CO¹³⁺ at a bond length of 0.1: a lower bound from the local energy, built term by term

An electron moves around two fixed nuclei on the z axis: A, of charge 8, at z = −0.05, and B, of charge 6, at z = 0.05. Its distances are a from A and b from B. E is the ground-state energy. In atomic units, without the constant Coulomb energy between A and B,
  H = −∇²/2 + V, with V = −8/a − 6/b.
A large variational calculation gives E ≈ −79.3378 (computed), and the continuum starts at 0. The task is to prove a lower bound without a basis set.

The configurations are |a − b| ≤ 0.1 ≤ a + b. Let c = (a² + b² − 0.01)/(2ab), the cosine of the angle between the directions to A and B. The lowest state is unique and has no nodes, so it is a function of a and b. With Δ = ∇²,
  |∇a|² = 1, |∇b|² = 1, ∇a·∇b = c, Δa = 2/a, Δb = 2/b.

The local energy of φ = exp(−S) is
  W = Hφ/φ = V + ΔS/2 − |∇S|²/2.
For any state ψ of this form, integration by parts gives ⟨ψ|H − W|ψ⟩ = ∫|∇ψ − ψ∇φ/φ|²/2 ≥ 0, so E ≥ inf W (Barta's inequality). Here S must be finite inside the region. It may have cusps, but no kink across a surface, which would add a delta function to W. W is concave in the coefficients of S, so optimizing them is a convex problem with one constraint for each configuration, and only a few constraints are active. Adding a multiple of f to S changes W at the rate Δf/2 − ∇S·∇f. It can raise the best bound by at most its coefficient times the sum of these rates, weighted by the active constraints' Lagrange multipliers. Limits are for ε → 0⁺. Where W diverges, the constraint is that its leading coefficient is not negative, and the rates are those of that coefficient. The rates use the printed coefficients. Multipliers and optimized values are only computed. The multipliers add up to 1, apart from those where W diverges, and negligible ones are left out. “Proved” means that W ≥ the bound, with its denominators cleared, was verified rigorously for all configurations by Bernstein subdivision. Proved bounds are rounded down, and the gaps and their percentages come from the bounds and E as printed.

Start with S = αa + βb, for which
  W = (α − 8)/a + (β − 6)/b − α²/2 − β²/2 − αβc.
With β = 6 and α = 8, E ≥ −98 is proved, which leaves a gap of 19 to the computed E.
At the optimum, the active constraints are:
  (1) a = 0.2, b = 0.3 (on the axis, on the side of A): W = −α²/2 − αβ − β²/2 + 5α + 10β/3 − 60, multiplier 1
  (2) a = 0.1 + ε, b = ε (at B): εW → β − 6, multiplier 11
  (3) a = ε, b = 0.1 + ε (at A): εW → α − 8, multiplier 9
Constraint (1) lies on a = b − 0.1, where
  W = (β − 6)/b − (α + β)²/2 + 10(α − 8)/(10b − 1).

Each new term comes from a scan of simple ones, with constants sized from the variational wave function. Every candidate in turn is added, with all the coefficients roughly optimized, and one is picked by how much of the gap it closes, with a penalty for a long Δf. The other candidates shown are sampled afterwards, favouring those that gain, but leaving out any that beat it or nearly tie. Pairs of the candidates shown are tried too, though some may be skipped. A pair is kept only if it looks clearly better than those tried that include the term picked and have no tiny coefficient. The search also tries dropping a term that it added earlier, or changing any constant in it. These tries are reported only when they are adopted.

Round 1. About 40 candidates are tried for a term γf, including these:
  f = ln(0.4 − a + b), Δf = −2/(a(0.4 − a + b)) + 2/(b(0.4 − a + b)) + 2(c − 1)/(0.4 − a + b)².
  f = ab/(a + b), Δf = 2a/(b(a + b)) + 2b/(a(a + b)) + 2c/(a + b) − 2a(2 + c)/(a + b)² − 2b(2 + c)/(a + b)² + 4ab(1 + c)/(a + b)³.
  f = (a − b)², Δf = 12 − 4a/b − 4b/a − 4c.
  f = ab/(0.1 + a + b), Δf = −(1 − 300a² + 200ab − 300b² − 2000a³ − 2000b³)/(10ab(1 + 10a + 10b)²).
  f = a/(a + b), Δf = 2/(a(a + b)) − 2(2 + c)/(a + b)² − 2a/(b(a + b)²) + 4a(1 + c)/(a + b)³.
With all the coefficients optimized again:
  f | rates at (1), (2), (3) | weighted sum | best γ | bound
  ln(0.4 − a + b) | −3.3, 3.3, −2 | 15 | 2.3 | −82.4
  ab/(a + b) | −5.0, 1, 1 | 15 | 5.0 | −88.5
  (a − b)² | −0.33, −0.2, −0.2 | −4.3 | −6.8 | −81.6
  ab/(0.1 + a + b) | −4.8, 0.5, 0.5 | 5.2 | 6.5 | −84.8
  a/(a + b) | −3.9, −10, 10 | −24 | no gain (meaning under about 1% of what is left to gain)
Keep (a − b)², so that S = αa + βb + γ(a − b)².
With γ = −6.8, β = 4.9 and α = 7.06, E ≥ −81.7 is proved, which leaves a gap of 2.4.
At the optimum, the active constraints are:
  (1) a = 0.086, b = 0.128 (on the side of A): multiplier 0.81
  (2) a = 0.157, b = 0.057 (on the axis, on the side of B): multiplier 0.19
Constraint (2) lies on a = 0.1 + b, where
  W = (5β − γ − 30)/(5b) − (α + β)²/2 + 2(5α + γ − 40)/(1 + 10b).

Round 2. About 35 candidates are tried for a term δf, including these:
  f = 1/(a² + b²), Δf = −12/(a² + b²)² + 8a²/(a² + b²)³ + 8b²/(a² + b²)³ + 16abc/(a² + b²)³.
  f = ln(1 + a + b), Δf = 2/(a(1 + a + b)) + 2/(b(1 + a + b)) − 2(1 + c)/(1 + a + b)².
  f = ln(0.2 + a² + b²), Δf = (61 + 100a² + 100b²)/(1 + 5a² + 5b²)².
  f = a/(0.2 + b), Δf = 2/(a(0.2 + b)) − 2a/(b(0.2 + b)²) − 2c/(0.2 + b)² + 2a/(0.2 + b)³.
  f = ln(0.1 + a + b), Δf = 1/(ab).
With all the coefficients optimized again:
  f | rates at (1), (2) | weighted sum | best δ | bound
  1/(a² + b²) | 7800, 7300 | 7700 | 0.000053 | −81.21
  ln(1 + a + b) | −1.1, −1.4 | −1.2 | −0.45 | −81.09
  ln(0.2 + a² + b²) | 6.9, 2.1 | 6.0 | 0.29 | −80.04
  a/(0.2 + b) | 1.6, −41 | −6.5 | −0.23 | −80.56
  ln(0.1 + a + b) | −17, −20 | −18 | −0.11 | −79.68
Keep ln(0.1 + a + b), so that S = αa + βb + γ(a − b)² + δ ln(0.1 + a + b).
With δ = −0.111, γ = −6.6, β = 5.243 and α = 7.38, E ≥ −79.7 is proved, which leaves a gap of 0.36.
At the optimum, the active constraints are:
  (1) a = 0.071, b = 0.113 (on the side of A): multiplier 0.68
  (2) a = 1/ε, b = 1/ε + 0.1 (far away, on the axis, on the side of A): W → −α²/2 − αβ − β²/2, multiplier 0.18
  (3) a = 0.142, b = 0.042 (on the axis, on the side of B): multiplier 0.14

Round 3. About 35 candidates are tried for a term ηf, including these:
  f = ab/(a + b).
  f = ln(0.02 + a² + b²), Δf = 100(7 + 100a² + 100b²)/(1 + 50a² + 50b²)².
  f = ln(0.2 − a + b), Δf = −2/(a(0.2 − a + b)) + 2/(b(0.2 − a + b)) + 2(c − 1)/(0.2 − a + b)².
  f = a/(0.5 + b), Δf = 2/(a(0.5 + b)) − 2a/(b(0.5 + b)²) − 2c/(0.5 + b)² + 2a/(0.5 + b)³.
  f = ln(3/1000 + (a − b)²), Δf = 4(a − b)/(a(3/1000 + (a − b)²)) − 4(a − b)/(b(3/1000 + (a − b)²)) + 4(1 − c)/(3/1000 + (a − b)²) + 8(a − b)²(c − 1)/(3/1000 + (a − b)²)².
  f = ln(a² + b²), Δf = 12/(a² + b²) − 4a²/(a² + b²)² − 4b²/(a² + b²)² − 8abc/(a² + b²)².
With all the coefficients optimized again:
  f | rates at (1), (2), (3) | weighted sum | best η | bound
  ab/(a + b) | 0.20, −6.3, 5.3 | −0.26 | no gain
  ln(0.02 + a² + b²) | 39, 0, 0.65 | 27 | 0.0011 | −79.66
  ln(0.2 − a + b) | −24, 0, 170 | 7.5 | 0.041 | −79.53
  a/(0.5 + b) | 6.1, 0, −17 | 1.8 | 0.019 | −79.66
  ln(3/1000 + (a − b)²) | −7.0, 0, −260 | −41 | −0.0012 | −79.64
  ln(a² + b²) | −2.6, 0, −66 | −11 | −0.00094 | −79.68
Keep ln(0.2 − a + b), so that S = αa + βb + γ(a − b)² + δ ln(0.1 + a + b) + η ln(0.2 − a + b).
With η = 0.04, δ = −0.1125, γ = −6, β = 5.037 and α = 7.575, E ≥ −79.536 is proved, which leaves a gap of 0.20.
At the optimum, the active constraints are:
  (1) a = 0.064, b = 0.12 (on the side of A): multiplier 0.5
  (2) a = 0.126, b = 0.06 (on the side of B): multiplier 0.32
  (3) a = 1/ε, b = 1/ε + 0.1 (far away, on the axis, on the side of A): W → −α²/2 − αβ − β²/2, multiplier 0.18

Round 4. About 35 candidates are tried for a term ζf, including these:
  f = ln(0.01 + (a − b)²), Δf = 4(a − b)/(a(0.01 + (a − b)²)) − 4(a − b)/(b(0.01 + (a − b)²)) + 4(1 − c)/(0.01 + (a − b)²) + 8(a − b)²(c − 1)/(0.01 + (a − b)²)².
  f = a/(0.5 + b).
  f = ln(0.03 + b²), Δf = 6/(0.03 + b²) − 4b²/(0.03 + b²)².
  f = ab/(0.1 + ab), Δf = −(1 − 300a² − 10ab − 300b² + 1000a³b + 1000ab³)/(10ab(1 + 10ab)³).
With all the coefficients optimized again:
  f | rates at (1), (2), (3) | weighted sum | best ζ | bound
  ln(0.01 + (a − b)²) | −13, −61, 0 | −26 | −0.0054 | −79.417
  a/(0.5 + b) | 7.9, −7.3, 0 | 1.6 | 0.020 | −79.508
  ln(0.03 + b²) | 7.7, 49, 0 | 20 | 0.0011 | −79.516
  ab/(0.1 + ab) | 8.4, 9.9, 0 | 7.4 | 0.0042 | −79.512
Keep ln(0.01 + (a − b)²), so that S = αa + βb + γ(a − b)² + δ ln(0.1 + a + b) + η ln(0.2 − a + b) + ζ ln(0.01 + (a − b)²).
With ζ = −0.0054, η = 0.05, δ = −0.1133, γ = −5.408, β = 4.99 and α = 7.613, E ≥ −79.419 is proved, which leaves a gap of 0.081.
At the optimum, the active constraints are:
  (1) a = 0.087, b = 0.098 (on the side of A): multiplier 0.35
  (2) a = 0.055, b = 0.131 (on the side of A): multiplier 0.25
  (3) a = 0.129, b = 0.055 (on the side of B): multiplier 0.22
  (4) a = 1/ε, b = 1/ε + 0.1 (far away, on the axis, on the side of A): W → −α²/2 − αβ − β²/2, multiplier 0.18

Round 5. About 30 candidates are tried for a term κf, including these:
  f = ab/(1 + a + b), Δf = 2a/(b(1 + a + b)) + 2b/(a(1 + a + b)) + 2c/(1 + a + b) − 2a(2 + c)/(1 + a + b)² − 2b(2 + c)/(1 + a + b)² + 4ab(1 + c)/(1 + a + b)³.
  f = ln(0.5 + b), Δf = 2/(b(0.5 + b)) − 1/(0.5 + b)².
  f = ln(3/1000 + (a − b)²).
  f = ab/(a + b).
With all the coefficients optimized again:
  f | rates at (1), (2), (3), (4) | weighted sum | best κ | bound
  ab/(1 + a + b) | 0.54, 1.1, 1.1, −6.3 | −0.43 | −0.088 | −79.388
  ln(0.5 + b) | 2.8, −4.2, 13, 0 | 2.8 | 0.012 | −79.398
  ln(3/1000 + (a − b)²) | 340, −180, −200, 0 | 30 | 0.00058 | −79.408
  ab/(a + b) | −0.35, 2.0, 2.3, −6.3 | −0.25 | −0.024 | −79.413
Keep ab/(1 + a + b), so that S = αa + βb + γ(a − b)² + δ ln(0.1 + a + b) + η ln(0.2 − a + b) + ζ ln(0.01 + (a − b)²) + κab/(1 + a + b).
With κ = −0.09, ζ = −0.0054, η = 0.05, δ = −0.1175, γ = −5.426, β = 5.01 and α = 7.633, E ≥ −79.391 is proved, which leaves a gap of 0.053.

In all, S = 7.633a + 5.01b − 5.426(a − b)² − 0.1175 ln(0.1 + a + b) + 0.05 ln(0.2 − a + b) − 0.0054 ln(0.01 + (a − b)²) − 0.09ab/(1 + a + b)
gives E ≥ −79.391. The gap is 0.29% of the first one, and 0.067% of the binding energy. Optimized, all the terms give −79.388, and leaving out one that was added earlier would give:
  without (a − b)²: −80.93
  without ln(0.1 + a + b): −80.38
  without ln(0.2 − a + b): −79.65
  without ln(0.01 + (a − b)²): −79.504